Model of an ion on sidebands of two modes with a Kerr term: fourth level of a sector

A doublet (σz = ±1, σ₊ = σ₋† = |↑⟩⟨↓|) couples to untruncated oscillators a and b. In units of a's quantum,
H = a†a + b†b + 0.25σz + 0.02a†²a² + 0.1(a²σ₊ + a†²σ₋) + 1.5(b†σ₊ + bσ₋).
Enclose the fourth-lowest eigenvalue E among the states that H connects to |1,0,↓⟩ (one quantum in a, none in b).

Bounds are rounded outwards (lower ones down, upper ones up). Gaps come from the printed numbers.

a²σ₊ annihilates |1,0,↓⟩, and b†σ₊ and a†²σ₋ alternately generate |1,0,↓⟩, |1,1,↑⟩, |3,1,↓⟩, |3,2,↑⟩, |5,2,↓⟩, …. In this chain d(n) = ⟨n|H|n⟩ and β(n) = ⟨n−1|H|n⟩², counting sites from 0.
|2j+1,j,↓⟩: d(2j) = (2j+1) + j − 0.25 + 0.02(2j+1)(2j) = 0.08j² + 3.04j + 0.75, β(2j) = 0.01(2j+1)(2j).
|2j+1,j+1,↑⟩: d(2j+1) = (2j+1) + (j+1) + 0.25 + 0.02(2j+1)(2j) = 0.08j² + 3.04j + 2.25, β(2j+1) = 2.25(j+1).
Thus d = 0.75, 2.25, 3.87, 5.37, 7.15, 8.65, 10.59, 12.09, … and β = 0, 2.25, 0.06, 4.5, 0.2, 6.75, 0.42, 9, ….

For any weight q > 0, a link can lower the energy by at most qψ(n)² + (β/q)ψ(n−1)², by a completed square. So H ≥ diag R, with R(n) = d(n) − q(n) − β(n+1)/q(n+1) and q(0) = 0. For the tail, q(2j) = 0.4(2j+1) and q(2j+1) = j+1 give, for n ≥ 1,
R(2j) = 0.08j² + 3.04j + 0.75 − 0.4(2j+1) − 2.25 = 0.08j² + 2.24j − 1.9,
R(2j+1) = 0.08j² + 3.04j + 2.25 − (j+1) − 0.025(2j+2) = 0.08j² + 1.99j + 1.2.
Beyond site 8, R(n) ≥ R(9) = 10.44 ≥ x = 5.125, so there the pivots of H − x, eliminated inwards by p(n) = d(n) − x − β(n+1)/p(n+1), are at least q(n). From q(9) = 5, rounding down:
p(8): 9.065 − 11.25/5 → 6.815
p(7): 6.965 − 0.72/6.815 → 6.859
p(6): 5.465 − 9/6.859 → 4.152
p(5): 3.525 − 0.42/4.152 → 3.423
p(4): 2.025 − 6.75/3.423 → 0.053
p(3): 0.245 − 0.2/0.053 → −3.529
p(2): −1.255 + 4.5/3.529 → 0.02
p(1): −2.875 − 0.06/0.02 → −5.875
p(0): −4.375 + 2.25/5.875 → −3.993
With three negative pivots, Sylvester's law of inertia allows at most three levels below x, so E ≥ 5.125.

Cutting the chain after site 8 can only raise each level (Ritz). At x = 5.127, rounding up:
p(8): 9.063 → 9.063
p(7): 6.963 − 0.72/9.063 → 6.884
p(6): 5.463 − 9/6.884 → 4.156
p(5): 3.523 − 0.42/4.156 → 3.422
p(4): 2.023 − 6.75/3.422 → 0.051
p(3): 0.243 − 0.2/0.051 → −3.678
p(2): −1.257 + 4.5/3.678 → −0.033
p(1): −2.877 + 0.06/0.033 → −1.058
p(0): −4.377 + 2.25/1.058 → −2.25
Four are negative, so E < 5.127.

Likewise, with more digits and enough sites to converge, for levels 1 to 5:
level | uncoupled | lower | upper
1 | 0.75 | −0.1822 | −0.1821
2 | 2.25 | 2.3227 | 2.3228
3 | 3.87 | 3.2062 | 3.2063
4 | 5.37 | 5.1264 | 5.1265
5 | 7.15 | 6.9065 | 6.9066
Levels 2 and 3 stay at least 0.883 apart.

Levels 3 to 5 have the mean spacing D ≈ 1.85. Each row is a separate certificate, whose pivots keep more digits than the worked ones.
last site kept | lower (pivots) | upper (chain cut there) | gap/D | time
3 | 2.90 (tail) | 6.88 | 2.2 | 3 ms
4 | 4.86 | 6.63 | 0.96 | 4 ms
5 | 5.109 | 5.162 | 0.029 | 4 ms
7 | 5.12625 | 5.12659 | 1.8e-4 | 4 ms
8 | 5.126413 | 5.126456 | 2.3e-5 | 4 ms
10 | 5.126438411 | 5.126438446 | 1.9e-8 | 5 ms
(tail): set by the least R further out.

The uncertified eigenvector's largest weights are 60.8% on |5,2,↓⟩, 35.0% on |5,3,↑⟩ and 2.4% on |3,1,↓⟩, with ⟨a†a⟩ ≈ 4.96, ⟨b†b⟩ ≈ 2.34 and ⟨σz⟩ ≈ −0.280.